Conditions for an energy difference from 2-RDM bounds: 5 electrons in 7 orbitals of H₃C···H···BeH with H1 1.20 Å from C and 1.68 Å from Be

The reacting complex H₃C···H···BeH, with H1 1.20 Å from C and 1.68 Å from Be, in a straight line. Its heavy atoms lie along y. Bond lengths in Å: C–H4 1.08. We keep 5 electrons in 7 localized ROHF/cc-pVDZ orbitals of the doublet, and freeze the other 10. Filled in the mean field: 1 = σ(H1–C), 2 = σ(C–H4). Half filled: 3 = sp(C) − sp(Be). Empty: 4 = px(Be), 5 = pz(Be), 6 = σ*(C–H4), 7 = σ*(H1–C).

H = Σ h_pq E_pq + ½ Σ (pq|rs)(E_pq E_rs − δ_qr E_ps), where E_pq = a_p†a_q + b_p†b_q, and a and b annihilate up and down electrons. Our bounds are for this finite model, defined by these rounded integrals, with h_pq = h_qp, (pq|rs) = (qp|rs) = (rs|pq) and all others zero. Repulsion integrals under 10 were replaced by their mean field. All energies are in millihartree.
h11 = −2317, h22 = −2322, h33 = −1406, h44 = −977, h55 = −974, h66 = −1456, h77 = −1401, h12 = −132, h13 = −209, h16 = −44, h17 = −24, h23 = −49, h24 = −17, h26 = −180, h27 = 76, h36 = −38, h37 = 264, h46 = 12, h67 = −15
(11|11) = 617, (11|22) = 374, (11|33) = 365, (11|44) = 240, (11|55) = 240, (11|66) = 381, (11|77) = 595, (22|22) = 690, (22|33) = 245, (22|44) = 159, (22|55) = 157, (22|66) = 629, (22|77) = 378, (33|33) = 367, (33|44) = 316, (33|55) = 316, (33|66) = 247, (33|77) = 364, (44|44) = 366, (44|55) = 328, (44|66) = 158, (44|77) = 248, (55|55) = 366, (55|66) = 157, (55|77) = 248, (66|66) = 627, (66|77) = 386, (77|77) = 618
(12|12) = 15, (13|13) = 67, (16|16) = 16, (17|17) = 140, (26|26) = 150, (27|27) = 16, (34|34) = 43, (35|35) = 43, (37|37) = 52, (45|45) = 19, (67|67) = 16
(11|12) = 19, (11|13) = 71, (11|17) = 79, (11|23) = 18, (11|26) = 79, (11|27) = −27, (11|37) = −70, (22|12) = 20, (22|13) = 81, (22|16) = 22, (22|17) = −59, (22|24) = 17, (22|27) = −13, (22|36) = 17, (22|37) = −85, (33|13) = −24, (33|17) = 25, (33|23) = 13, (33|26) = 35, (33|27) = −10, (33|37) = 13, (44|13) = −47, (44|17) = 22, (44|23) = 11, (44|26) = 10, (44|37) = 48, (55|13) = −47, (55|17) = 22, (55|23) = 11, (55|26) = 11, (55|37) = 48, (66|12) = 13, (66|13) = 85, (66|16) = 13, (66|17) = −64, (66|23) = −10, (66|24) = 15, (66|36) = 13, (66|37) = −89, (77|12) = 13, (77|13) = 56, (77|17) = 96, (77|23) = 14, (77|26) = 84, (77|27) = −23, (77|37) = −68
(12|16) = 12, (12|27) = −13, (12|67) = −11, (13|17) = −38, (13|26) = 30, (13|37) = −48, (14|34) = −14, (15|35) = −14, (16|27) = −11, (16|36) = 10, (16|67) = −14, (17|26) = −26, (17|37) = 26, (23|27) = −10, (26|37) = −30, (27|67) = 13, (34|47) = 17, (35|57) = 17, (36|67) = −10

Let Δ be the energy of the lowest quartet with 5 electrons less that of the lowest doublet with 5, which is a spin gap within these orbitals. The difference of two lower bounds only estimates Δ. A rigorous window takes each lower bound against the other state's upper bound, so its width is the sum of the two gaps. Which conditions narrow it? The variational 2-RDM (two-electron reduced density matrix) lower bound, or bootstrap, is a semidefinite program. Its unknowns are the one- and two-body moments (expectation values), and it minimizes ⟨H⟩ under conditions that the true state meets. The moments that it finds, the minimizer, need not be those of any state. They can be taken real, and averaged over spin rotations and the changes of orbitals' signs that leave H unchanged. For an open shell, averaging over rotations makes the program smaller but the bound weaker. We start with the sum rules ⟨N⟩ = 5, ⟨E_pq N⟩ = 5⟨E_pq⟩ and ⟨S²⟩ = ¾ for the doublet, or ⟨N⟩ = 5, ⟨E_pq N⟩ = 5⟨E_pq⟩ and ⟨S²⟩ = 15/4 for the quartet, and with ⟨O†O⟩ ≥ 0 for every O that removes two electrons (the P condition), adds two (Q) or moves one (G). At each step we try further conditions, going on to larger ones, up to a limit, if none gains much. We shortlist them by their results, and from that list keep for both states the cheapest that narrows the window at least three quarters as much as the best. Where a cost differs between the states we give the larger.

For orbital 1, say, n1 = E11, m1 = 2 − n1, q1 = n1 − 1, S1 is its spin, and z1, s1 and d1 project on zero, single and double occupation. Numbers are computed in floating point unless they are called proved. Proved bounds are rounded outwards. Unproved energies and gains can be off by 1 in their last digit, as we round them so that they add up. Working uses the printed numbers, an expectation value given without working uses the unrounded moments, and a 0 may be a small number rounded.

The upper bounds come from trial states. Their main configurations are given as the number of electrons in each orbital, with their weights rounded down.
With 5 electrons, the lowest doublet eigenvector is at −6791.002, with 2210000 97.8%, 2010020 0.73%, 0210002 0.58%, 1210001 0.44%, 0220001 0.07%, 1120010 0.06%.
With 5 electrons, the lowest quartet eigenvector is at −6402.716, with 1210100 71.1%, 2110100 22.0%, 1200101 3.8%, 2100101 0.79%, 1120100 0.67%, 1010120 0.46%.
They put Δ at 388.286.

Step 1. P, Q and G leave gaps of 3.826 and 18.578. So the difference of the two lower bounds has an error of −14.752, and the window on Δ has width 22.404.

We look at the doublet. We show a few of the moments, rounded, in units of 10⁻⁴. We mostly pick ones that differ a lot from the trial state's, or that a test below depends on.
moment | meaning | trial state | minimizer
q3 | excess electrons in orbital 3 | 2 | −29
m1m2 | holes in σ(H1–C) times holes in σ(C–H4) | 15 | 85
m2n7 | holes in σ(C–H4) times electrons in σ*(H1–C) | 15 | 74
S2·S3 | spin correlation of σ(C–H4) and orbital 3 | 0 | 26
S3·S6 | spin correlation of orbital 3 and σ*(C–H4) | 0 | 19
E71 | an electron from σ(H1–C) to σ*(H1–C) | 40 | 34
E71² | a pair from σ(H1–C) to σ*(H1–C) | −1527 | −1699
Against the trial state, the minimizer changes the terms of H that move no electrons by +4.94. Among the others, it saves most on moving a pair from σ(H1–C) to σ*(H1–C) (−2.41), then an electron from σ(H1–C) to σ*(H1–C) (−1.79), then a pair from σ(C–H4) to σ*(C–H4) (−0.90).

To find the numbered tests, we scan thousands of simple inequalities at the minimizer, and pick a few that it breaks, favouring short ones with a large estimated gain. For contrast, we sometimes add one that it meets.

(1) An odd number of electrons in orbital 3 leaves a net spin. With Y = q3 and T = 2 S2 − S3 + 2 S6, Y + 2Tz is odd, so its square is at least 1, and averaging over rotations gives 3Y² + 4T² ≥ 3.
⟨Y²⟩ = ⟨1 − s3⟩ = 10000 − 9945 = 55
⟨T²⟩ = ⟨3 s2 + ¾ s3 + 3 s6 − 4 S2·S3 + 8 S2·S6 − 4 S3·S6⟩ = 3(24) + ¾(9945) + 3(19) − 4(26) + 8(−14) − 4(19) ≈ 7296
⟨3Y² + 4T² − 3⟩ = 3(55) + 4(7296) − 30000 = −651, which is impossible. The trial state gives 102.

We look at the quartet. The unit is now 10⁻³.
moment | meaning | trial state | minimizer
q5 | excess electrons in pz(Be) | 0 | −502
s5 | pz(Be) singly occupied | 1000 | 498
m2n6 | holes in σ(C–H4) times electrons in σ*(C–H4) | 26 | 147
n4q5 | electrons in px(Be) times excess electrons in pz(Be) | 0 | −368
E62² | a pair from σ(C–H4) to σ*(C–H4) | −123 | −235
Against the trial state, the minimizer changes the terms of H that move no electrons by −11.54. Among the others, it saves most on moving a pair from σ(C–H4) to σ*(C–H4) (−16.82), then a pair from σ(H1–C) to σ*(H1–C) (−11.55), then an electron from σ(H1–C) to σ*(H1–C) (−5.22).

(2) An odd number of electrons in px(Be) and σ*(C–H4) leaves a net spin. With Y = n4 + 2 q5 − n6 + 1 and T = S4 − S6, Y + 2Tz is odd, so 3Y² + 4T² ≥ 3.
⟨Y²⟩ = ⟨5 + 3 n4 + 4 q5 − n6 + 2 d4 − 4 s5 + 2 d6 + 4 n4q5 − 2 n4n6 − 4 q5n6⟩ = 5000 + 3(369) + 4(−502) − 83 + 2(0) − 4(498) + 2(20) + 4(−368) − 2(53) − 4(−1) = 490
⟨T²⟩ = ⟨¾ s4 + ¾ s6 − 2 S4·S6⟩ = ¾(369) + ¾(43) − 2(13) = 283
⟨3Y² + 4T² − 3⟩ = 3(490) + 4(283) − 3000 = −398, which is impossible. The trial state gives 0.7.

(3) X = m2 − n6, or 2 less the electrons in σ(C–H4) and σ*(C–H4), takes integer values, so X² ≥ X.
⟨X⟩ = ⟨m2 − n6⟩ = 316 − 83 = 233
⟨X²⟩ = ⟨m2 + n6 + 2 z2 + 2 d6 − 2 m2n6⟩ = 316 + 83 + 2(17) + 2(20) − 2(147) = 179
⟨½X(X − 1)⟩ = ½(179) − ½(233) = −27, which is impossible. The trial state gives 0.2.

Erdahl's T1 condition is ⟨O†O + OO†⟩ ≥ 0 for any sum O of products of three annihilators. The three-body terms cancel. T2 is like T1, but for products of a creator followed by two annihilators. Braces limit O to some orbitals. Three sets in braces give the orbitals for each of O's three factors. Doublet or quartet limits O to that spin. We can ask that a few orbitals have a positive reduced density matrix, with only the electron numbers and spins that the other orbitals can complete. Its higher moments are new unknowns, shared with any other condition on those orbitals.
A condition's cost is its number of Lagrange multipliers: one for an equation or inequality, and r(r + 1)/2 for each spin block with r rows, which makes 3724 for P, Q and G. Its gain is the rise in the bound when we add it and solve again.
To search for good orbitals for a type of condition, we estimate the gains of many choices for one state, solve with up to three of the most promising, and list the best for that state. Other candidates may just take the orbitals of a numbered test. In all we solve with 16 conditions, and list 11.
condition | cost | doublet's gain | quartet's gain | error | width
(2) alone | 1 | 0.000 | 0.412 | −14.340 | 21.992
density matrix of {2,6} | 15 | 0.000 | 2.694 | −12.058 | 19.710
(3) for every choice of orbitals | 21 | 0.000 | 2.397 | −12.355 | 20.007
density matrix of {2,3,6} | 104 | 0.243 | 5.682 | −9.313 | 16.479
density matrix of {4,5,6} | 104 | 0.001 | 3.221 | −11.532 | 19.182
(1) for every choice of orbitals | 105 | 0.143 | 0.000 | −14.895 | 22.261
doublet T2 on {1,2,3,7}†{6}{1,2,6} | 210 | 0.490 | 2.465 | −12.777 | 19.449
T1 on {1,2,6,7} | 220 | 0.496 | 5.458 | −9.790 | 16.450
quartet T1 | 630 | 0.227 | 0.000 | −14.979 | 22.177
T1 on {1,2,6}{2,3,7}{1,3,6,7} | 721 | 1.404 | 9.170 | −6.986 | 11.830
T2 on {1,2,3,6,7}†{1,3}{1,7} | 750 | 1.119 | 0.495 | −15.376 | 20.790
We keep T1 on {1,2,6}{2,3,7}{1,3,6,7}, and the gaps become 2.422 and 9.408.

Step 2. The quartet has the larger gap. The unit is now 10⁻⁴.
moment | meaning | trial state | minimizer
q5 | excess electrons in pz(Be) | 0 | −7957
s5 | pz(Be) singly occupied | 10000 | 2041
n4q5 | electrons in px(Be) times excess electrons in pz(Be) | 0 | −7363
S5·S6 | spin correlation of pz(Be) and σ*(C–H4) | 1 | 111
E62² | a pair from σ(C–H4) to σ*(C–H4) | −1227 | −1735

The negative eigenvalues of the whole T1 matrix, over spin orbitals, add up to −512 in those units, with most weight on products of the orbitals 116 (29%), 245 (14%), 226 (9%) and 256 (9%). Those of T2 add up to −2421, led by 5†26 (6%), 6†45 (5%), 6†56 (4%) and 2†11 (4%).

(4) X = m2 − n4 − q5, or 3 less the electrons in σ(C–H4), px(Be) and pz(Be), takes integer values, so X² ≥ X.
⟨X⟩ = ⟨m2 − n4 − q5⟩ = 2827 − 7420 − (−7957) = 3364
⟨X²⟩ = ⟨1 + m2 + n4 + 2 z2 + 2 d4 − s5 − 2 m2n4 − 2 m2q5 + 2 n4q5⟩ = 10000 + 2827 + 7420 + 2(120) + 2(1) − 2041 − 2(2192) − 2(−1926) + 2(−7363) = 3190
⟨½X(X − 1)⟩ = ½(3190) − ½(3364) = −87, which is impossible. The trial state gives 55.

(5) The spin of pz(Be) can couple to σ*(C–H4) only while that holds one electron, and S5·S6 is −¾ in a singlet and ¼ in a triplet. So S5·S6 ≤ ¼ s6.
⟨¼ s6 − S5·S6⟩ = ¼(290) − 111 = −38.5, which is impossible. The trial state gives 11.4. Mixing in 38.5/49.9 ≈ 77% of the trial state would repair it, so alone it can close at most that much of the gap.

T2′ extends T2 by letting each of its two squares add its own single annihilators, on any of the same orbitals, to O.
We solve with 27 conditions, and list 10. From a long list like this one we also drop some at random, but never the best of all for that state.
condition | cost | doublet's gain | quartet's gain | error | width
(5) alone | 1 | 0.000 | 0.091 | −6.895 | 11.739
density matrix of {5,6} | 15 | 0.000 | 0.091 | −6.895 | 11.739
(4) for every choice of orbitals | 35 | 0.000 | 0.304 | −6.682 | 11.526
density matrix of {2,4,5} | 104 | 0.004 | 1.820 | −5.170 | 10.006
T1 on {1,3,6,7} | 220 | 0.392 | 0.480 | −6.898 | 10.958
T2′ on {1,2}†{1,3,7}{1,2,3,7} | 819 | 0.132 | 0.486 | −6.632 | 11.212
density matrix of {1,2,3,7} | 847 | 1.172 | 5.387 | −2.771 | 5.271
T1 on {1,2,7}{2,5,6}{1,2,3,4,7} | 1987 | 0.117 | 1.269 | −5.834 | 10.444
T1 on {1,2,3,4,6,7} | 2695 | 0.775 | 1.734 | −6.027 | 9.321
T2′ on {1,2,3,7}†{1,2,3}{1,2,3,6,7} | 5131 | 1.273 | 2.022 | −6.237 | 8.535
We keep the density matrix of {1,2,3,7}, and the gaps become 1.250 and 4.021.

Step 3. The quartet has the larger gap.
moment | meaning | trial state | minimizer
n4 | electrons in px(Be) | 1 | 5926
q5 | excess electrons in pz(Be) | 0 | −5970
s5 | pz(Be) singly occupied | 10000 | 4029
E62² | a pair from σ(C–H4) to σ*(C–H4) | −1227 | −1453
E71² | a pair from σ(H1–C) to σ*(H1–C) | −266 | −376

(6) Let T = S2 + S5 + S6, the spin of σ(C–H4), pz(Be) and σ*(C–H4), and X = s2 − s5 − s6. If just 2 is singly occupied, X = 1 and a spin is left over, so T² ≥ ¾. Otherwise X ≤ 0. So T² ≥ ¾X.
⟨T² − ¾X⟩ = ⟨(3/2) s5 + (3/2) s6 + 2 S2·S5 + 2 S2·S6 + 2 S5·S6⟩ = (3/2)(4029) + (3/2)(78) + 2(250) + 2(−28) + 2(39) = 6682.5, so it holds. The trial state gives 16212.

We solve with 16 conditions, and list 9.
condition | cost | doublet's gain | quartet's gain | error | width
quartet T1 | 630 | 0.003 | 0.001 | −2.773 | 5.267
doublet T2 on {4,5,6,7}†{2,6}{2,3,4,6} | 1176 | 0.003 | 0.517 | −2.257 | 4.751
T2 on {1,2,3,4,5,6,7}†{6}{1,2,3,6} | 1456 | 0.180 | 0.318 | −2.633 | 4.773
T1 on {1,2,3,4,6,7} | 2695 | 0.162 | 0.650 | −2.283 | 4.459
T2 on {1,2,3,6}†{1,3,7}{1,2,3,6,7} | 4236 | 0.311 | 0.096 | −2.986 | 4.864
all of T1 | 6958 | 0.331 | 0.801 | −2.301 | 4.139
T2′ on {1,2,3,6,7} | 10455 | 1.091 | 2.088 | −1.774 | 2.092
quartet T2 | 10878 | 0.242 | 0.118 | −2.895 | 4.911
T2 on {1,2,3,4,5,6,7}†{2,6}{1,2,3,5,6,7} | 11886 | 0.396 | 1.148 | −2.019 | 3.727
We keep T2′ on {1,2,3,6,7}, and the gaps become 0.159 and 1.933.

For comparison, P, Q and G would leave 1.434 and 7.411 with all of T1 at a cost of 6958, or 0.063 and 5.414 with all of T2′ at a cost of 74781.

For the member of the multiplet with Sz = S, which S₊ annihilates, instead of the average over rotations, P, Q and G alone would cost 10675 and leave an energy gap of 1.586 for the doublet and 0.288 for the quartet.

For the conditions that we kept, the Lagrange multipliers write H as a constant plus terms with nonnegative expectation values (a sum-of-squares certificate, too long to print). Rounding them and the trial states, checking in exact arithmetic and rounding the result outwards proves −6791.162 ≤ E(doublet) ≤ −6791.002 and −6404.649 ≤ E(quartet) ≤ −6402.715.
So 386.353 ≤ Δ ≤ 388.447.